Which operators carry a lower bound: one C–N σ bond and one N–H σ bond of azetidine with its N–H9 bond stretched to 1.60 Å

Azetidine (C₃H₇N, SMILES C1CNC1, with its heavy atoms numbered from the left), with its N–H9 bond stretched from 1.01 to 1.60 Å. Bond lengths in Å: N–C4 1.47. We keep 4 electrons in 4 localized RHF/cc-pVDZ orbitals, and freeze the other 28. Filled in the mean field: 1 = σ(N–C4), 2 = σ(N–H9). Empty: 3 = σ*(N–H9), 4 = σ*(N–C4).

Let a_p and b_p remove an up and a down electron from orbital p, and E_pq = a_p†a_q + b_p†b_q. Then H = Σ h_pq E_pq + ½ Σ (pq|rs) (E_pq E_rs − δ_qr E_ps) is defined by these rounded integrals, with h_pq = h_qp and (pq|rs) = (qp|rs) = (rs|pq). Any others are set to zero. That can drop small repulsion integrals, apart from their mean field, which we add to h. With that and the rounding, this H is only a model of the active space. Energies are in millihartree.
h11 = −2362, h22 = −1814, h33 = −1500, h44 = −1310, h12 = −87, h13 = −32, h14 = −227, h23 = −295, h24 = −32, h34 = −39
(11|11) = 756, (11|22) = 411, (11|33) = 433, (11|44) = 663, (22|22) = 536, (22|33) = 534, (22|44) = 379, (33|33) = 571, (33|44) = 404, (44|44) = 649
(12|12) = 24, (13|13) = 23, (14|14) = 166, (23|23) = 177, (24|24) = 15, (34|34) = 20
(11|13) = −6, (11|14) = 60, (11|23) = 147, (11|24) = 27, (11|34) = −7, (22|12) = 29, (22|13) = 23, (22|14) = 89, (22|23) = 24, (22|24) = −3, (22|34) = 3, (33|12) = 21, (33|13) = 17, (33|14) = 109, (33|23) = 30, (33|24) = −7, (33|34) = −5, (44|12) = −8, (44|13) = −9, (44|14) = 16, (44|23) = 134, (44|24) = 23, (44|34) = −11
(12|13) = 22, (12|14) = 18, (12|23) = 7, (12|24) = 11, (12|34) = 16, (13|14) = 7, (13|24) = 13, (13|34) = 19, (14|23) = 60, (14|24) = −12, (14|34) = −9, (23|24) = 6, (23|34) = −13, (24|34) = 14

E₀ is the lowest energy of this finite-basis H for 4 electrons with total spin 0. ⟨H⟩ is linear in the moments γ_pq = ⟨E_pq⟩ and Γ(pq|rs) = ⟨E_pq E_rs⟩ − δ_qr γ_ps, the spin-free one- and two-electron reduced density matrices (RDMs). As H is real, we can take the state to be real, with γ_pq = γ_qp and Γ(pq|rs) = Γ(rs|pq) = Γ(qp|sr). Minimizing ⟨H⟩ over all values of the moments that meet a chosen set of necessary conditions is a semidefinite program, and gives a lower bound (the variational 2-RDM method, or bootstrap).

Our operators are the excitations E_pq, the triplet excitations M_pq = √6 b_p†a_q, the singlet pairs S_pq = b_q a_p + b_p a_q, the triplet pairs T_pq = √6 a_q a_p, the hole pairs S† and T†, and c_p = √2 a_p and c†. The square roots only clear fractions. Averaging a state over all directions of its spin leaves γ and Γ unchanged, so we always do so, for trial states too. Then γ and Γ determine the averages of our operators' products, through ⟨a_p†a_q⟩ = γ_pq/2, ⟨a_p†b_r†b_s a_q⟩ = [2Γ(pq|rs) + Γ(ps|rq)]/6 and ⟨a_p†a_r†a_s a_q⟩ = [Γ(pq|rs) − Γ(ps|rq)]/6, and the same with a and b exchanged.

The N-representability conditions that we impose are:
- Sum rules, two for the number of electrons and one for the total spin: Σ γ_pp = 4, Σ_r Γ(pq|rr) = 3γ_pq and Σ_r Γ(pr|rq) = 0.
- The square O†O has ⟨O†O⟩ ≥ 0 for every real combination O of the operators in a chosen basis, so that their moment matrix ⟨A†B⟩ is positive semidefinite. It has a block for each type of operator, and the constant 1 counts as type E. Complete blocks give the P (S, T), Q (S†, T†) and G (E, M) conditions.

For a cubic operator O, the three-body terms cancel in the anticommutator {O†, O} = O†O + OO†, which we take as its square. So ⟨{O†, O}⟩ ≥ 0 is one more condition on the same moments (Erdahl). Cubic operators in the basis get blocks of their own, with entries ⟨{A†, B}⟩. The blocks Ec and Ma hold the products E_pq c_r (spin 1/2) and M_pq a_r (spin 3/2), and if complete they give the T2 condition. Sc and Ta hold S_pq c_r (spin 1/2) and T_pq a_r (spin 3/2), and give T1. Not all are independent, as S_pq c_r + S_qr c_p + S_rp c_q = 0.

This H is small enough to diagonalize, so we do that first. To make a trial state, we take the main kets of the exact lowest state, and optimize and round their amplitudes. This trial state, which we don't normalize, gives an upper bound. In its kets, pq creates the singlet pair a_p†b_q† + a_q†b_p†, and pp creates a_p†b_p†.
ψ = 1000|11 22⟩ − 221|11 33⟩ − 86|22 44⟩ + 21|33 44⟩ − 15|11 34⟩ + 15|12 34⟩ − 15|14 23⟩ − 10|22 33⟩ − 9|12 44⟩ − 7|11 44⟩ − 6|12 33⟩ − 6|22 34⟩ − 5|13 22⟩ − 4|11 24⟩ − 4|14 22⟩ + 4|14 33⟩ + 3|13 44⟩ + 3|24 33⟩
Its energy is U ≈ −5523.682, and its correlation energy, counted from its first ket, is 60. The orbitals hold 1.98, 1.90, 0.10 and 0.02 electrons. By the gap we mean U minus the lower bound, and by a gain or loss a rise or fall of the lower bound. We also use E₀ to judge our progress and decide when to stop.

With every linear and quadratic operator in the basis the gap is 1.517, and we keep those throughout. We start with all 116 cubic operators as well. The bound is then −5523.698, and the gap is 0.016. The question is which of our operators the bound needs, if we let the gap grow to a limit of about 1.1. Choices are made before rounding, and ties or very near ties are broken arbitrarily. Gains, losses and computed bounds follow from the rounded gaps, so a very small gain or loss shows as zero. Moments, matrix entries, weights and other diagnostics are each rounded from unrounded values, so they can disagree in the last digits, or show as zero when small. Numbers are computed in floating point unless they are called proved. Proved bounds are rounded outwards, and the windows between them come from the printed numbers, as do percentages. By the minimizer we mean the optimal moments, taken near their analytic centre if they aren't unique.

block | operators | gap without it | gap with no other cubic block
Ec | 64 | 0.121 | 0.018
Ma | 24 | 0.016 | 0.121
Sc | 24 | 0.016 | 0.121
Ta | 4 | 0.016 | 1.517

To make the search smaller, we first try removing each whole block, largest first, and do so unless the total loss would be too great. That removes blocks Ec, Sc and Ta, which leaves a gap of 0.121. We then try removing each operator in turn, and drop M11a2, M21a2, M23a4, M33a4 and M43a4, which add little. That leaves a gap of 0.122. From here we remove one operator at a time. Removing an operator is like adding an infinite ε to its diagonal entry in the moment matrix. As ε grows, the bound falls at the rate Z, the operator's diagonal entry in the certificate's Gram matrix. But Z shrinks as other operators take over, at first over the range r = −Z/(dZ/dε). So Zr is a rough guide to the loss. It is usually too low, and far too low if the others can't take over fully. One extra solve gives Z and r for every operator, from the interior-point solver's Hessian on the central path at a barrier weight of gap/200. The first time, we try every removal by solving again. After that we try the four with the least Zr, five at random, and those that lost least when last tried. We take the one that loses least, and the tables show it with a random sample of the others that we tried.

With 19 operators left, the gap is 0.122. We try 19 removals, and show 6.
operator | Z | r | Zr | loss
M12a3 | 46 | 0.000075 | 0.003 | 0.004
M21a4 | 26 | 0.000062 | 0.002 | 0.002
M22a3 | 61 | 0.000075 | 0.005 | 0.008
M22a4 | 71 | 0.00013 | 0.009 | 0.017
M31a4 | 30 | 0.00010 | 0.003 | 0.008
M41a2 | 0.064 | 0.11 | 0.007 | 0.014
We remove M21a4, which takes two electrons from σ(N–C4) and σ*(N–C4) and puts one into σ(N–H9).

With 18 operators left, the gap is 0.124. We try 11 removals, and show 7.
operator | Z | r | Zr | loss
M12a3 | 66 | 0.00013 | 0.009 | 0.009
M13a4 | 0.084 | 0.12 | 0.010 | 0.018
M21a3 | 1.4 | 0.0019 | 0.003 | 0.008
M22a3 | 57 | 0.000084 | 0.005 | 0.035
M31a2 | 0.13 | 0.079 | 0.010 | 0.032
M32a3 | 47 | 0.000093 | 0.004 | 0.069
M32a4 | 1.8 | 0.0070 | 0.013 | 0.027
We remove M21a3, which takes two electrons from σ(N–C4) and σ*(N–H9) and puts one into σ(N–H9). That makes M42a4 matter more: its loss rises from 0.014 to 0.026.

With 17 operators left, the gap is 0.132. We try 11 removals, and show 8.
operator | Z | r | Zr | loss
M11a3 | 76 | 0.00010 | 0.008 | 0.015
M11a4 | 133 | 0.00015 | 0.020 | 0.026
M12a3 | 42 | 0.000084 | 0.004 | 0.007
M31a4 | 45 | 0.00014 | 0.006 | 0.018
M41a2 | 0.050 | 0.11 | 0.006 | 0.017
M41a3 | 1.9 | 0.015 | 0.029 | 0.026
M41a4 | 105 | 0.00013 | 0.014 | 0.025
M42a4 | 128 | 0.00017 | 0.022 | 0.026
We remove M12a3, which takes two electrons from σ(N–H9) and σ*(N–H9) and puts one into σ(N–C4). That makes M31a3 matter more: its loss rises from 0.048 to 0.113.

With 16 operators left, the gap is 0.139. We try 15 removals, and show 7.
operator | Z | r | Zr | loss
M11a3 | 79 | 0.00016 | 0.013 | 0.025
M11a4 | 109 | 0.00026 | 0.028 | 0.075
M13a4 | 0.15 | 0.78 | 0.12 | 0.153
M22a4 | 66 | 0.00078 | 0.051 | 0.047
M31a4 | 63 | 0.00019 | 0.012 | 0.071
M32a3 | 43 | 0.00031 | 0.013 | 0.091
M32a4 | 2.3 | 0.012 | 0.028 | 0.128
We remove M11a3, which takes two electrons from σ(N–C4) and σ*(N–H9) and puts one into σ(N–C4). That makes M42a4 matter more: its loss rises from 0.065 to 0.238.

With 15 operators left, the gap is 0.164. We try 9 removals, and show 6.
operator | Z | r | Zr | loss
M11a4 | 73 | 0.00064 | 0.047 | 0.071
M31a2 | 0.018 | 1.2 | 0.022 | 0.041
M31a4 | 43 | 0.00072 | 0.031 | 0.079
M41a2 | 0.013 | 1.0 | 0.013 | 0.047
M41a3 | 2.4 | 0.032 | 0.077 | 0.160
M42a4 | 227 | 0.0016 | 0.36 | 0.238
We remove M31a2, which takes two electrons from σ(N–C4) and σ(N–H9) and puts one into σ*(N–H9).

With 14 operators left, the gap is 0.205. We try 8 removals, and show 5.
operator | Z | r | Zr | loss
M11a4 | 68 | 0.00052 | 0.035 | 0.069
M22a3 | 20 | 0.0015 | 0.030 | 0.049
M22a4 | 19 | 0.0014 | 0.027 | 0.053
M31a4 | 41 | 0.00048 | 0.020 | 0.078
M41a3 | 2.2 | 0.019 | 0.042 | 0.148
We remove M22a3, which takes two electrons from σ(N–H9) and σ*(N–H9) and puts one into σ(N–H9).
The new minimizer has Γ(22|23) = 0.006 (0.000 in ψ; coefficient 48 in ⟨H⟩, counting every term with this moment). For A = M32a3, B = M22a3, C = M42a4 and D = M12a4,
⟨{A†, A}⟩ = 3γ33 − Γ(22|33) − 2Γ(23|32) − 3Γ(33|33) = 0.00473
⟨{A†, B}⟩ = 3γ23 − 3Γ(22|23) − 3Γ(23|33) = −0.00158, ⟨{B†, B}⟩ = 3γ22 − 3Γ(22|22) − Γ(22|33) − 2Γ(23|32) = 0.0034
⟨{A†, C}⟩ = −Γ(33|44) − 2Γ(34|43) = −0.00719, ⟨{B†, C}⟩ = −Γ(23|44) − 2Γ(24|43) = −0.00089, ⟨{C†, C}⟩ = 3γ44 − Γ(22|44) − 2Γ(24|42) − 3Γ(44|44) = 0.0131
⟨{A†, D}⟩ = −2Γ(13|34) − Γ(14|33) = 0.0002, ⟨{B†, D}⟩ = −2Γ(12|34) − Γ(14|32) = 0.0265, ⟨{C†, D}⟩ = 3γ14 − Γ(12|24) − 2Γ(14|22) − 3Γ(14|44) = −0.010, ⟨{D†, D}⟩ = 3γ11 − 2Γ(11|22) − 2Γ(11|44) − Γ(12|21) − Γ(14|41) + Γ(22|44) − Γ(24|42) = 0.32
So O = A + 0.9B + 0.5C − 0.06D has ⟨{O†, O}⟩ = −0.0012, against 0.0018 in ψ.

With 13 operators left, the gap is 0.254. We try 9 removals, and show 6.
operator | Z | r | Zr | loss
M31a4 | 56 | 0.00085 | 0.048 | 0.102
M32a3 | 33 | 0.00046 | 0.015 | 0.059
M32a4 | 3.6 | 0.037 | 0.13 | 0.262
M41a2 | 0.011 | 5.3 | 0.058 | 0.117
M41a3 | 2.4 | 0.022 | 0.053 | 0.155
M42a3 | 60 | 0.00049 | 0.029 | 0.059
We remove M42a3, which takes two electrons from σ(N–H9) and σ*(N–H9) and puts one into σ*(N–C4). That makes M32a4 matter more: its loss rises from 0.262 to 0.377.
The new minimizer has Γ(22|44) = 0.0320 (0.0310 in ψ) and Γ(33|44) = 0.00518 (0.00483 in ψ). For A = M42a3, B = M31a4, C = M31a3 and D = M13a4,
⟨{A†, A}⟩ = 3γ44 + Γ(22|33) − 2Γ(22|44) − Γ(23|32) − Γ(24|42) − 2Γ(33|44) − Γ(34|43) = 0.00166
⟨{A†, B}⟩ = 0, ⟨{B†, B}⟩ = 3γ33 − 2Γ(11|33) + Γ(11|44) − Γ(13|31) − Γ(14|41) − 2Γ(33|44) − Γ(34|43) = 0.0015
⟨{A†, C}⟩ = −2Γ(12|43) − Γ(13|42) = 0.0034, ⟨{B†, C}⟩ = Γ(11|34) − Γ(13|41) − 3Γ(33|34) = 0.0003, ⟨{C†, C}⟩ = 3γ33 − Γ(11|33) − 2Γ(13|31) − 3Γ(33|33) = 0.0131
⟨{A†, D}⟩ = 3Γ(14|24) = 0.055, ⟨{B†, D}⟩ = −3Γ(13|13) = 0.074, ⟨{C†, D}⟩ = 3Γ(13|14) = −0.031, ⟨{D†, D}⟩ = 3γ11 − 2Γ(11|33) − 2Γ(11|44) − Γ(13|31) − Γ(14|41) + Γ(33|44) − Γ(34|43) = 5.66
So O = A + 0.8B − 0.3C − 0.02D has ⟨{O†, O}⟩ = −0.0011, against 0.00071 in ψ.

With 12 operators left, the gap is 0.313. We try 9 removals, and show 7.
operator | Z | r | Zr | loss
M12a4 | 0.19 | 0.29 | 0.055 | 0.080
M13a4 | 0.16 | 2.5 | 0.40 | 0.529
M31a3 | 94 | 0.0057 | 0.54 | 0.224
M31a4 | 56 | 0.0019 | 0.11 | 0.151
M32a3 | 32 | 0.00065 | 0.021 | 0.092
M41a2 | 0.014 | 4.8 | 0.067 | 0.120
M41a4 | 135 | 0.0052 | 0.70 | 0.198
We remove M12a4, which takes two electrons from σ(N–H9) and σ*(N–C4) and puts one into σ(N–C4).

With 11 operators left, the gap is 0.393. We try 7 removals, and show 5.
operator | Z | r | Zr | loss
M11a4 | 141 | 0.0027 | 0.38 | 0.177
M22a4 | 35 | 0.0058 | 0.20 | 0.105
M31a4 | 64 | 0.0021 | 0.13 | 0.155
M32a3 | 21 | 0.0011 | 0.023 | 0.064
M41a3 | 1.1 | 0.081 | 0.089 | 0.147
We remove M32a3, which takes two electrons from σ(N–H9) and σ*(N–H9) and puts one into σ*(N–H9). That makes M11a4 matter more: its loss rises from 0.177 to 0.507.
The new minimizer has Γ(13|42) = −0.0012 (−0.0002 in ψ; coefficient 26 in ⟨H⟩) and Γ(33|44) = 0.0058 (0.0048 in ψ). For A = M31a4, B = M32a3 and C = M42a4,
⟨{A†, A}⟩ = 3γ33 − 2Γ(11|33) + Γ(11|44) − Γ(13|31) − Γ(14|41) − 2Γ(33|44) − Γ(34|43) = 0.0018
⟨{A†, B}⟩ = Γ(12|43) − Γ(13|42) = −0.0003, ⟨{B†, B}⟩ = 3γ33 − Γ(22|33) − 2Γ(23|32) − 3Γ(33|33) = 0.0046
⟨{A†, C}⟩ = −2Γ(12|43) − Γ(13|42) = 0.0041, ⟨{B†, C}⟩ = −Γ(33|44) − 2Γ(34|43) = −0.0070, ⟨{C†, C}⟩ = 3γ44 − Γ(22|44) − 2Γ(24|42) − 3Γ(44|44) = 0.0131
So O = A − 0.9B − 0.7C has ⟨{O†, O}⟩ = −0.0021, against 0.0011 in ψ.

With 10 operators left, the gap is 0.457. We try 7 removals.
operator | Z | r | Zr | loss
M13a4 | 0.13 | 2.7 | 0.35 | 0.458
M22a4 | 40 | 0.014 | 0.56 | 0.417
M31a3 | 91 | 0.0057 | 0.52 | 0.221
M31a4 | 68 | 0.0017 | 0.12 | 0.139
M32a4 | 4.1 | 0.16 | 0.66 | 0.388
M41a2 | 0.016 | 5.3 | 0.085 | 0.149
M41a3 | 1.2 | 0.093 | 0.11 | 0.144
We remove M31a4, which takes two electrons from σ(N–C4) and σ*(N–C4) and puts one into σ*(N–H9). That makes M41a4 matter more: its loss rises from 0.216 to 0.352.
The new minimizer has Γ(33|44) = 0.0077 (0.0048 in ψ) and Γ(12|43) = −0.0026 (−0.0010 in ψ; coefficient 32 in ⟨H⟩). For A = M31a4, B = M11a4 and C = M42a4,
⟨{A†, A}⟩ = 3γ33 − 2Γ(11|33) + Γ(11|44) − Γ(13|31) − Γ(14|41) − 2Γ(33|44) − Γ(34|43) = 0.0008
⟨{A†, B}⟩ = 3γ13 − 3Γ(11|13) − 2Γ(13|44) − Γ(14|43) = −0.0024, ⟨{B†, B}⟩ = 3γ11 − 3Γ(11|11) − Γ(11|44) − 2Γ(14|41) = 0.003
⟨{A†, C}⟩ = −2Γ(12|43) − Γ(13|42) = 0.0067, ⟨{B†, C}⟩ = −Γ(11|24) − 2Γ(12|41) = 0.002, ⟨{C†, C}⟩ = 3γ44 − Γ(22|44) − 2Γ(24|42) − 3Γ(44|44) = 0.014
So O = A + 0.5B − 0.4C has ⟨{O†, O}⟩ = −0.0048, against 0.0020 in ψ.

With 9 operators left, the gap is 0.596. We try 9 removals, and show 6.
operator | Z | r | Zr | loss
M11a4 | 123 | 0.016 | 2.0 | 0.386
M13a4 | 0.11 | 2.8 | 0.31 | 0.459
M32a4 | 3.9 | 0.15 | 0.59 | 0.367
M41a2 | 0.013 | 5.6 | 0.073 | 0.129
M41a3 | 1.5 | 0.10 | 0.15 | 0.170
M41a4 | 153 | 0.014 | 2.1 | 0.352
We remove M41a2, which takes two electrons from σ(N–C4) and σ(N–H9) and puts one into σ*(N–C4).
The new minimizer has Γ(33|44) = 0.0077 (0.0048 in ψ) and Γ(44|44) = 0.0157 (0.0152 in ψ). For A = M41a4, B = M31a3, C = M41a3 and D = M41a2,
⟨{A†, A}⟩ = 3γ44 − Γ(11|44) − 2Γ(14|41) − 3Γ(44|44) = 0.00417
⟨{A†, B}⟩ = −Γ(33|44) − 2Γ(34|43) = −0.00697, ⟨{B†, B}⟩ = 3γ33 − Γ(11|33) − 2Γ(13|31) − 3Γ(33|33) = 0.0126
⟨{A†, C}⟩ = Γ(11|34) − Γ(13|41) − 3Γ(34|44) = 0.0162, ⟨{B†, C}⟩ = 3γ34 − 2Γ(11|34) − Γ(13|41) − 3Γ(33|34) = −0.015, ⟨{C†, C}⟩ = 3γ44 + Γ(11|33) − 2Γ(11|44) − Γ(13|31) − Γ(14|41) − 2Γ(33|44) − Γ(34|43) = 0.31
⟨{A†, D}⟩ = Γ(11|24) − Γ(12|41) − 3Γ(24|44) = −0.059, ⟨{B†, D}⟩ = −2Γ(23|34) − Γ(24|33) = −0.001, ⟨{C†, D}⟩ = Γ(11|23) − Γ(12|31) − 2Γ(23|44) − Γ(24|43) = 0.01, ⟨{D†, D}⟩ = 3γ44 + Γ(11|22) − 2Γ(11|44) − Γ(12|21) − Γ(14|41) − 2Γ(22|44) − Γ(24|42) = 5.66
So O = A + 0.5B − 0.03C + 0.01D has ⟨{O†, O}⟩ = −0.00052, against 0.00043 in ψ.

With 8 operators left, the gap is 0.725. We try 6 removals.
operator | Z | r | Zr | loss
M13a4 | 0.10 | 2.5 | 0.25 | 0.361
M22a4 | 26 | 0.0073 | 0.19 | 0.281
M31a3 | 88 | 0.0040 | 0.35 | 0.201
M41a3 | 1.2 | 0.079 | 0.095 | 0.111
M41a4 | 126 | 0.0056 | 0.71 | 0.237
M42a4 | 113 | 0.0032 | 0.36 | 0.215
We remove M41a3, which takes two electrons from σ(N–C4) and σ*(N–H9) and puts one into σ*(N–C4). That makes M32a4 matter more: its loss rises from 0.301 to 0.413.
The new minimizer has Γ(12|34) = −0.030 (−0.025 in ψ; coefficient 32 in ⟨H⟩) and Γ(14|32) = 0.0289 (0.0257 in ψ; coefficient 120 in ⟨H⟩). For A = M42a4, B = M41a4, C = M41a3 and D = M13a4,
⟨{A†, A}⟩ = 3γ44 − Γ(22|44) − 2Γ(24|42) − 3Γ(44|44) = 0.01313
⟨{A†, B}⟩ = −Γ(12|44) − 2Γ(14|42) = −0.00040, ⟨{B†, B}⟩ = 3γ44 − Γ(11|44) − 2Γ(14|41) − 3Γ(44|44) = 0.0038
⟨{A†, C}⟩ = Γ(12|34) − Γ(14|32) = −0.0584, ⟨{B†, C}⟩ = Γ(11|34) − Γ(13|41) − 3Γ(34|44) = 0.0155, ⟨{C†, C}⟩ = 3γ44 + Γ(11|33) − 2Γ(11|44) − Γ(13|31) − Γ(14|41) − 2Γ(33|44) − Γ(34|43) = 0.314
⟨{A†, D}⟩ = −Γ(13|24) − 2Γ(14|23) = 0.196, ⟨{B†, D}⟩ = −3Γ(13|14) = 0.010, ⟨{C†, D}⟩ = 3Γ(14|14) = −0.516, ⟨{D†, D}⟩ = 3γ11 − 2Γ(11|33) − 2Γ(11|44) − Γ(13|31) − Γ(14|41) + Γ(33|44) − Γ(34|43) = 5.66
So O = A − 0.5B + 0.18C − 0.02D has ⟨{O†, O}⟩ = −0.00082, against 0.0025 in ψ.

With 7 operators left, the gap is 0.836. We try 6 removals.
operator | Z | r | Zr | loss
M13a4 | 0.057 | 2.5 | 0.14 | 0.272
M22a4 | 25 | 0.0073 | 0.18 | 0.267
M31a3 | 93 | 0.0034 | 0.32 | 0.137
M32a4 | 4.3 | 0.13 | 0.56 | 0.413
M41a4 | 104 | 0.0048 | 0.50 | 0.178
M42a4 | 32 | 0.0072 | 0.23 | 0.323
We remove M31a3, which takes two electrons from σ(N–C4) and σ*(N–H9) and puts one into σ*(N–H9).
The new minimizer has Γ(33|33) = 0.0947 (0.0934 in ψ) and Γ(13|31) = −0.0939 (−0.0951 in ψ; coefficient 23 in ⟨H⟩). For A = M31a3, B = M42a4, C = M32a4 and D = M13a4,
⟨{A†, A}⟩ = 3γ33 − Γ(11|33) − 2Γ(13|31) − 3Γ(33|33) = 0.0097
⟨{A†, B}⟩ = 0, ⟨{B†, B}⟩ = 3γ44 − Γ(22|44) − 2Γ(24|42) − 3Γ(44|44) = 0.011
⟨{A†, C}⟩ = Γ(12|34) − Γ(14|32) = −0.0583, ⟨{B†, C}⟩ = 3γ34 − 2Γ(22|34) − Γ(23|42) − 3Γ(34|44) = 0.015, ⟨{C†, C}⟩ = 3γ33 − 2Γ(22|33) + Γ(22|44) − Γ(23|32) − Γ(24|42) − 2Γ(33|44) − Γ(34|43) = 0.316
⟨{A†, D}⟩ = 3Γ(13|14) = −0.010, ⟨{B†, D}⟩ = −Γ(13|24) − 2Γ(14|23) = 0.20, ⟨{C†, D}⟩ = −3Γ(13|23) = −0.02, ⟨{D†, D}⟩ = 3γ11 − 2Γ(11|33) − 2Γ(11|44) − Γ(13|31) − Γ(14|41) + Γ(33|44) − Γ(34|43) = 5.67
So O = A − 0.5B + 0.2C + 0.02D has ⟨{O†, O}⟩ = −0.0035, against 0.00090 in ψ.

Every removal that we try now would take the gap past our limit, so we stop. A check of all the removals shows that the cheapest, of M13a4, would raise it to 1.148. We end with these 6 cubic operators, for which the bound is −5524.655 and the gap is 0.973:
Block Ma: M11a4, M13a4, M22a4, M32a4, M41a4, M42a4

Losses don't add. Two operators that can stand in for each other lose more together than the sum, and two that need each other lose less. We try all 15 pairs that share an orbital or a block. These are the three that lose most relative to the sum and the two that lose least:
A | B | without A | without B | without both
M11a4 | M22a4 | 0.242 | 0.219 | 0.243
M11a4 | M32a4 | 0.242 | 0.353 | 0.544
M22a4 | M32a4 | 0.219 | 0.353 | 0.543
M22a4 | M41a4 | 0.219 | 0.380 | 0.544
M32a4 | M41a4 | 0.353 | 0.380 | 0.380

For comparison, a greedy search upwards from no cubic operators picks these, with the gap after each: S13c2 → 1.380; S11c4 → 1.263; S12c3 and S22c4 → 0.999; S33c4 → 0.895; S44c3 → 0.780.

The dual solution is a certificate: it writes ⟨H⟩ as the bound plus nonnegative terms, such as weighted squares. A term's slack is its value in ψ, so the slacks add up to the gap and show where the bound, or ψ, falls short. In a tight certificate, an operator's square can therefore have a large weight only if the operator nearly annihilates ψ. A certificate's split into squares isn't unique, so squares that we quote in different places can come from different splits.

The sum-of-squares certificate for the conditions that we chose, rounded to rational numbers and verified in exact arithmetic, proves E₀ ≥ −5524.656. These are some of its main squares:
weight | operator | slack
449 | E14 + 0.13 E23 + 0.11 E24 + 0.09 E41 + … | 0.13
299 | E33 + E22 − 0.41 E23 − 1.99 + … | 0.23
163 | E23 + 0.22 E32 + 0.19 E12 − 0.17 E34 + … | 0.21
70 | S33 + 0.22 S22 + 0.17 S34 + 0.14 S14 + … | 0.07
100 | M11a4 + 0.4 M22a4 + 0.19 M41a4 + … | 0.04
92 | M41a4 + 0.54 M42a4 − 0.12 M32a4 + … | 0.01
The sum E22 + E33 counts the electrons in σ(N–H9) and σ*(N–H9) together, and that number fluctuates much less than its parts: its variance is 0.0014 in ψ, against 0.18 for E33 alone.
To see why E23 and E32 go together, note that E23|11 33⟩ = E32|11 22⟩. These kets have amplitudes −221 and 1000 in ψ, so they cancel in E23 + 0.22 E32. Its square averages to 0.0046 in ψ, against 0.10 for E23 alone.
Note that S33|11 33⟩ = S22|11 22⟩. These kets have amplitudes −221 and 1000 in ψ, so they cancel in S33 + 0.22 S22. Its square averages to 0.0009 in ψ, against 0.19 for S33 alone.

With the trial state, we have proved −5524.656 ≤ E₀ ≤ −5523.682, a window of 0.974, or 1.6% of ψ's correlation energy. Our earlier diagonalization gave E₀ ≈ −5523.699, so the lower bound is off by 0.957 and the upper by 0.017.